Lower bounds from smaller clusters, for charges (+3, −1, +2, −2, −2) of masses (∞, 2, 1.5, 1, 1) in a plane

Five point charges move in a continuous plane, with H = Σ pᵢ²/2mᵢ + Σᵢ<ⱼ qᵢqⱼ/rᵢⱼ and ħ = 1. Particles 1 to 5 have charges +3, −1, +2, −2, −2 and masses ∞, 2, 1.5, 1, 1. E is the bottom of the spectrum, with identical particles symmetric in space. Labels such as 12 name groups of particles. Bound E by splitting H.

Bounds are rounded outwards (lower ones down, upper ones up), with each ν in the sums over pairs rounded down. Gaps, and percentages of them, come from the printed numbers.

If H is split into pieces, E is at least the sum of their ground energies. An attraction −g/r with kinetic energy νk²/2, where the momentum k is conjugate to the separation, has the ground energy −2g²/ν. An isolated pair has ν = 1/mᵢ + 1/mⱼ:
attracting pairs | g | ν | energy alone
12 | 3 | 0.5 | −36
14, 15 | 6 | 1 | −72
23 | 2 | 7/6 | −48/7
34, 35 | 4 | 5/3 | −19.2

Drop the repulsions (13, 24, 25, 45) and divide each particle's kinetic energy equally among its attractions. Rounded down, the pairs get ν₁₂ = 0.25; ν₁₄ = ν₁₅ = 0.5; ν₂₃ = 0.4722; ν₃₄ = ν₃₅ = 13/18, so E ≥ −2[9/0.25 + 2 × 36/0.5 + 4/0.4722 + 2 × 16/(13/18)] ≥ −465.56. Better, particle 2 gives 0.76 to 12 and 0.24 to 23; 3 gives 0.2 to 23, 0.4 to 34 and 0.4 to 35; 4 gives 0.76 to 14 and 0.24 to 34; 5 gives 0.76 to 15 and 0.24 to 35. Then ν₁₂ = 0.38; ν₁₄ = ν₁₅ = 0.76; ν₂₃ = 0.2533; ν₃₄ = ν₃₅ = 0.5066, and E ≥ −2[9/0.38 + 2 × 36/0.76 + 4/0.2533 + 2 × 16/0.5066] ≥ −394.76.

Any combination Σcₙpₙ with cⱼ − cᵢ = 1 (and c₁ = 0) is conjugate to the separation of i and j. A semidefinite program picks
k₁₂ = p₂ + 0.116p₃ + 0.021p₄ + 0.021p₅, ν₁₂ = 0.418
k₁₄ = 0.021p₂ + 0.165p₃ + p₄ + 0.028p₅, ν₁₄ = 0.842
k₁₅ = 0.021p₂ + 0.165p₃ + 0.028p₄ + p₅, ν₁₅ = 0.842
k₂₃ = −0.438p₂ + 0.562p₃ + 0.072p₄ + 0.072p₅, ν₂₃ = 0.396
k₃₄ = −0.05p₂ − 0.562p₃ + 0.438p₄ − 0.072p₅, ν₃₄ = 0.774
k₃₅ = −0.05p₂ − 0.562p₃ − 0.072p₄ + 0.438p₅, ν₃₅ = 0.774
To three decimals, Σνk² is 0.499p₂² + 0.665p₃² + 0.997p₄² + 0.997p₅² + 0.001p₂·p₃ + 0.001p₂·p₄ + 0.001p₂·p₅ + 0.001p₃·p₄ + 0.001p₃·p₅ + 0.001p₄·p₅, and twice the kinetic energy is 0.5p₂² + 0.667p₃² + p₄² + p₅². Unrounded, the latter minus the former is positive semidefinite. So E ≥ −2[9/0.418 + 2 × 36/0.842 + 4/0.396 + 2 × 16/0.774] ≥ −316.98.

A triple can also keep part of a repulsion. Each takes a positive part of the kinetic form, which fixes its three ν (rounded here, with their shares of the isolated values; the rest of each is spent in triples that lack that pair). Its energy is at least inf (hφ)/φ for its Hamiltonian h and any φ > 0 (Barta). Here log φ is a polynomial of 255 terms in compactified distances, and Bernstein expansions verify the infimum. With optimized shares:
124 (and likewise 125): potential −1.23/r₁₂ − 1.2/r₁₄ + 1.5/r₂₄, with ν₁₂ = 0.1817 (36%), ν₁₄ = 0.1730 (17%), ν₂₄ = 0.2805 (19%). Its pair 14 alone would have −16.65, and the triple is above −16.869.
145: potential −3.06/r₁₄ − 3.06/r₁₅ + 3.76/r₄₅, with ν₁₄ = 0.4481 (45%), ν₁₅ = 0.4481 (45%), ν₄₅ = 0.7269 (36%). Its pair 14 alone would have −41.79, and the triple is above −42.381.
123: potential −0.54/r₁₂ − 1.1/r₂₃ + 0.78/r₁₃, with ν₁₂ = 0.1172 (23%), ν₂₃ = 0.3158 (27%), ν₁₃ = 0.0573 (8.6%). Its pair 23 alone would have −7.663, and the triple is above −8.142.
234 (and likewise 235): potential −0.45/r₂₃ − 0.44/r₃₄ + 0.5/r₂₄, with ν₂₃ = 0.1341 (11%), ν₃₄ = 0.1233 (7.4%), ν₂₄ = 0.0066 (0.44%). Its pair 34 alone would have −3.140, and the triple is above −3.709.
345: potential −0.2/r₃₄ − 0.2/r₃₅ + 0.24/r₄₅, with ν₃₄ = 0.05512 (3.3%), ν₃₅ = 0.05512 (3.3%), ν₄₅ = 0.00308 (0.15%). Its pair 34 alone would have −1.451, and the triple is above −1.662.
134 (and likewise 135): potential −1.74/r₁₄ − 3.36/r₃₄ + 2.61/r₁₃, with ν₁₄ = 0.3616 (36%), ν₃₄ = 0.9072 (54%), ν₁₃ = 0.1599 (24%). Its pair 34 alone would have −24.89, and the triple is above −25.536.
So E ≥ −2 × 16.869 − 42.381 − 8.142 − 2 × 3.709 − 1.662 − 2 × 25.536 ≥ −144.42.

From above, 300 correlated Gaussians give E ≤ −116.13, in ball arithmetic. Relative to that energy:
pieces | E ≥ | gap | seconds
pairs, equal shares | −465.56 | 301% | –
pairs, tuned shares | −394.76 | 240% | –
pairs, mixed momenta | −316.98 | 173% | 0.03
triples | −144.42 | 24% | 240
Thus −144.42 ≤ E ≤ −116.13, from the row for triples. Triples close 86% of the gap that pairs leave.

The rest is uncertified. The triples' own trial energies add up to −142.24, so up to about 7.7% of their gap comes from bounding them, and the rest from the splitting. With the repulsions dropped, the best triples would give about −300. In the Gaussian state the repulsion is 39.5 (13), 31.7 (24, 25) and 34.7 (45), or 53% of the pairs' gap of 200.85. Each triple's mean in that state exceeds its bound. The last column is the loss, relative to |E|, of the best splitting without that triple and its copies.
triple | mean | excess, over all copies | loss without it
124 (×2) | −14.358 | 5.022 | 14%
145 | −37.226 | 5.155 | 20%
123 | −5.862 | 2.280 | 1.7%
234 (×2) | −0.857 | 5.704 | 3.4%
345 | −0.261 | 1.401 | under 0.5%
134 (×2) | −21.177 | 8.718 | 43%

The relaxations' optimal ⟨1/r⟩, beside the Gaussian state's:
pairs | coupling | pairs' optimum | triples' optimum | Gaussians
12 | −3 | 28.7 | 16 | 14.4
13 | +6 | dropped | 6.1 | 6.58
14, 15 | −6 | 28.5 | 17 | 17.9
23 | −2 | 20.2 | 11 | 7.19
24, 25 | +2 | dropped | 4.7 | 7.93
34, 35 | −4 | 20.7 | 11 | 8.22
45 | +4 | dropped | 4.7 | 8.68